Rabi model with a Kerr term: which of two sectors lies lower

A doublet (σz = ±1, σ₊ = σ₋† = |↑⟩⟨↓|) couples to an untruncated oscillator a. In units of a's quantum,
H = a†a + 1.5σz + 0.1a†²a² + 0.4(a + a†)(σ₊ + σ₋).
E₁ is the lowest energy among the states that H connects to |0,↓⟩ (no quanta), and E₂ the same for |0,↑⟩. Enclose E₂ − E₁.

Bounds are rounded outwards (lower ones down, upper ones up), and pivots are rounded down. Gaps come from the printed numbers.

First sector. aσ₊ annihilates |0,↓⟩, and a†σ₊ and a†σ₋ alternately generate |0,↓⟩, |1,↑⟩, |2,↓⟩, |3,↑⟩, |4,↓⟩, …. In this chain d(n) = ⟨n|H|n⟩ and β(n) = ⟨n−1|H|n⟩², counting sites from 0.
|2j,↓⟩: d(2j) = 2j − 1.5 + 0.1(2j)(2j−1) = 0.4j² + 1.8j − 1.5, β(2j) = 0.16(2j).
|2j+1,↑⟩: d(2j+1) = (2j+1) + 1.5 + 0.1(2j+1)(2j) = 0.4j² + 2.2j + 2.5, β(2j+1) = 0.16(2j+1).
Thus d = −1.5, 2.5, 0.7, 5.1, 3.7, 8.5, 7.5, 12.7, … and β = 0, 0.16, 0.32, 0.48, 0.64, 0.8, 0.96, 1.12, ….

Second sector. aσ₋ annihilates |0,↑⟩, and a†σ₋ and a†σ₊ alternately generate |0,↑⟩, |1,↓⟩, |2,↑⟩, |3,↓⟩, |4,↑⟩, ….
|2j,↑⟩: d(2j) = 2j + 1.5 + 0.1(2j)(2j−1) = 0.4j² + 1.8j + 1.5, β(2j) = 0.16(2j).
|2j+1,↓⟩: d(2j+1) = (2j+1) − 1.5 + 0.1(2j+1)(2j) = 0.4j² + 2.2j − 0.5, β(2j+1) = 0.16(2j+1).
Thus d = 1.5, −0.5, 3.7, 2.1, 6.7, 5.5, 10.5, 9.7, … and β = 0, 0.16, 0.32, 0.48, 0.64, 0.8, 0.96, 1.12, ….

In the first sector, ψ = (50, −5, 1) has Σψ² = 2526 and Σdψ² = −3750 + 62.5 + 0.7 = −3686.8, and the links subtract 2(250√0.16 + 5√0.32) ≥ 205.6, so ⟨H⟩ ≤ (−3686.8 − 205.6)/2526 ≤ −1.54. For any weight q > 0, a link can lower the energy by at most qψ(n)² + (β/q)ψ(n−1)², by a completed square. So H ≥ diag R, with R(n) = d(n) − q(n) − β(n+1)/q(n+1) and q(0) = 0. In the second sector, q(2j) = 1.6(2j) and q(2j+1) = 0.8(2j+1) give
R(2j) = 0.4j² + 1.8j + 1.5 − 1.6(2j) − 0.2 = 0.4j² − 1.4j + 1.3,
R(2j+1) = 0.4j² + 2.2j − 0.5 − 0.8(2j+1) − 0.1 = 0.4j² + 0.6j − 1.4.
Beyond site 3, R(n) ≥ R(4) = 0.1 ≥ x = −0.652, so there the pivots of H − x, eliminated inwards by p(n) = d(n) − x − β(n+1)/p(n+1), are at least q(n). From q(4) = 6.4, rounding down:
p(3): 2.752 − 0.64/6.4 → 2.652
p(2): 4.352 − 0.48/2.652 → 4.171
p(1): 0.152 − 0.32/4.171 → 0.075
p(0): 2.152 − 0.16/0.075 → 0.018
All are positive, so E₂ ≥ −0.652 > −1.54 ≥ E₁.

Conversely, for E₂, ψ = (9, −50, 7, −2) has Σψ² = 2634 and Σdψ² = 121.5 − 1250 + 181.3 + 8.4 = −938.8, and the links subtract 2(450√0.16 + 350√0.32 + 14√0.48) ≥ 775.3, so ⟨H⟩ ≤ (−938.8 − 775.3)/2634 ≤ −0.65. For E₁, q(2j) = 2j and q(2j+1) = 2j+1 give
R(2j) = 0.4j² + 1.8j − 1.5 − 2j − 0.16 = 0.4j² − 0.2j − 1.66,
R(2j+1) = 0.4j² + 2.2j + 2.5 − (2j+1) − 0.16 = 0.4j² + 0.2j + 1.34.
Beyond site 3, R(n) ≥ R(4) = −0.46 ≥ x = −1.543, and from q(4) = 4:
p(3): 6.643 − 0.64/4 → 6.483
p(2): 2.243 − 0.48/6.483 → 2.168
p(1): 4.043 − 0.32/2.168 → 3.895
p(0): 0.043 − 0.16/3.895 → 0.001
Hence 0.888 ≤ E₂ − E₁ ≤ −0.65 + 1.543 = 0.893.

With more digits, and the two gaps' sum relative to the splitting of about 0.890:
last site kept | E₁ | E₂ | both gaps/splitting | decided | time
1 | [−1.5413, −1.5396] | [−0.674, −0.577] | 0.11 | yes | 7 ms
2 | [−1.54116, −1.54104] | [−0.6515, −0.6480] | 0.0041 | yes | 7 ms
3 | [−1.5410949, −1.5410936] | [−0.65112, −0.65100] | 1.4e-4 | yes | 8 ms
4 | [−1.541094621, −1.541094589] | [−0.6511050, −0.6511020] | 3.4e-6 | yes | 8 ms
So 0.8899895 ≤ E₂ − E₁ ≤ 0.8899927 from the last row, against 1 without the coupling. The last row's upper states have ⟨a†a⟩ ≈ 0.0119 and ⟨σz⟩ ≈ −0.979, against ⟨a†a⟩ ≈ 0.987 and ⟨σz⟩ ≈ −0.899 (uncertified).

With the couplings scaled by λ:
λ | E₂ − E₁
0.25 | [0.992, 0.993]
0.5 | [0.971, 0.972]
0.75 | [0.936, 0.937]
1 | [0.889, 0.890]
1.25 | [0.832, 0.833]
1.5 | [0.767, 0.768]
2 | [0.616, 0.617]